Casimir inequalities for the spin-½ Heisenberg dimer–plaquette chain

Each cell n ∈ ℤ has spins aₙ, bₙ, cₙ and dₙ of length ½ (ħ = 1), and

H = Σₙ [4 (aₙ·bₙ + aₙ·cₙ + bₙ·dₙ + cₙ·dₙ) + 6 bₙ·cₙ + 3 dₙ·aₙ₊₁].

Bound the ground-state energy per cell, e, in exact rationals by adding angular momenta.

Bounds are rounded outwards (lower ones down, upper ones up). The gap and percentages come from the printed bounds.

Averaged over n, let x = ⟨aₙ·bₙ + aₙ·cₙ + bₙ·dₙ + cₙ·dₙ⟩/4, y = ⟨bₙ·cₙ⟩ and z = ⟨dₙ·aₙ₊₁⟩, so that e = 16x + 6y + 3z. A block here is two groups of spins, with one coupling inside each and one between them. The pairs in a group of total length A add up to [A(A + 1) − Σs(s + 1)]/2, and groups of lengths A ≥ B have a scalar product in [−B(A + 1), AB]. A block's lowest level, averaged over its images under the lattice's symmetries, is a linear inequality on the means, and a linear program combines these.

Single bonds give x ≥ −3/4, y ≥ −3/4 and z ≥ −3/4, so e ≥ −12 − 9/2 − 9/4 = −75/4 = −18.75.

Blocks of three spins:
- a₁·(b₁ + c₁) ≥ −½×(1 + 1), so x ≥ −1/2 (the last optimum had −3/4).
- (a₁ + b₁ + c₁)² ≥ 3/4 (spin ½ or more) puts its three pairs' sum at or above (3/4 − 3×3/4)/2, so 2x + y ≥ −3/4 (was −9/4).
- d₁·(c₁ + a₂) ≥ −½×(1 + 1), so x + z ≥ −1 (was −3/2).
Then e = x + 6(2x + y) + 3(x + z) ≥ −1/2 − 9/2 − 3 = −8. An optimal point is x = −1/2, y = 1/4, z = −1/2.

Blocks of four spins:
- d₁·(b₁ + c₁ + a₂) ≥ −½×(3/2 + 1), so 2x + z ≥ −5/4 (was −3/2).
Then e = 6(2x + y) + 2(x + z) + (2x + z) ≥ −9/2 − 2 − 5/4 = −31/4 = −7.75. An optimal point is x = −1/4, y = −1/4, z = −3/4. Such blocks of five or six gain nothing in x, y and z alone.

Bring in the uncoupled p = ⟨bₙ·aₙ₊₁ + cₙ·aₙ₊₁ + dₙ·bₙ₊₁ + dₙ·cₙ₊₁⟩/4, which must cancel in the end:
- With b₁ + c₁ + a₂ of length ½ or 3/2, 3 d₁·(b₁ + c₁ + a₂) + b₁·c₁ + b₁·a₂ + c₁·a₂ is at least −9/4 − 3/4 = −3 or −15/4 + 3/4 = −3, so 6x + y + 3z + 2p ≥ −3.
- With b₁ + c₁ of length 0 or 1, −2 a₂·(b₁ + c₁) + b₁·c₁ is at least 0 − 3/4 = −3/4 or −1 + 1/4 = −3/4, so y − 4p ≥ −3/4.
Then e = 5(2x + y) + (2/3)(6x + y + 3z + 2p) + (2x + z) + (1/3)(y − 4p) ≥ −15/4 − 2 − 5/4 − 1/4 = −29/4 = −7.25. An optimal point is x = −1/2, y = 1/4, z = −1/4, p = 1/4.

All two-group blocks of up to six among seven consecutive spins (ordered a₁, b₁, c₁, d₁, a₂, …), with 11 unknowns, stay at −29/4. The uncoupled p was picked with hindsight, by trying subsets of the means in this program's certificate.

From above, take products of blocks in which two groups at full length are coupled to their least total spin. The projection theorem gives the moments, and a bond between blocks has their product. Periods of 1 and 2 cells were searched.
- Single spins, repeated every two cells: point a₁, d₁, b₂, c₂ up and b₁, c₁, a₂, d₂ down. Then x = −1/4, y = 1/4 and z = −1/4, so e ≤ −13/4 = −3.25.
- Pairs, repeated every cell: couple b₁ with c₁ to a singlet, so that ⟨b₁·c₁⟩ = −3/4; likewise d₁ with a₂. Then x = 0, y = −3/4 and z = −3/4, so e ≤ −27/4 = −6.75.
- Up to five spins: nothing lower was found.

Numerically, locally translation-invariant density matrices on 11 spins certify e ≥ −6.75001 (0.5 s for the best cluster tried), and a matrix-product state of bond dimension 2 certifies e ≤ −6.74999 (0.08 s). The gap between the rational bounds −29/4 and −27/4 is 0.500, about 7.4% of |e| ≈ 6.75. The last block state's energy is within 0.00001 of e.

The matrix-product state has x = 0.000, y = −0.750, z = −0.750 and p = 0.000 (uncertified). Its excess over −29/4 is the sum of each inequality's slack times its multiplier:

inequality | slack | multiplier | product
2x + y ≥ −3/4 | 0.000 | 5 | 0.000
6x + y + 3z + 2p ≥ −3 | 0.000 | 2/3 | 0.000
2x + z ≥ −5/4 | 0.500 | 1 | 0.500
y − 4p ≥ −3/4 | 0.000 | 1/3 | 0.000

These products, from the rounded means, add up to 0.500.

With coupling J on the z bonds, e = 16x + 6y + Jz. Leaving out the uncoupled pairs, the inequalities above give:

J | optimal x, y, z | e ≥
0 to 2 | −1/2, 1/4, −1/4 | −13/2 − (1/4)J
2 to 24 | −1/4, −1/4, −3/4 | −11/2 − (3/4)J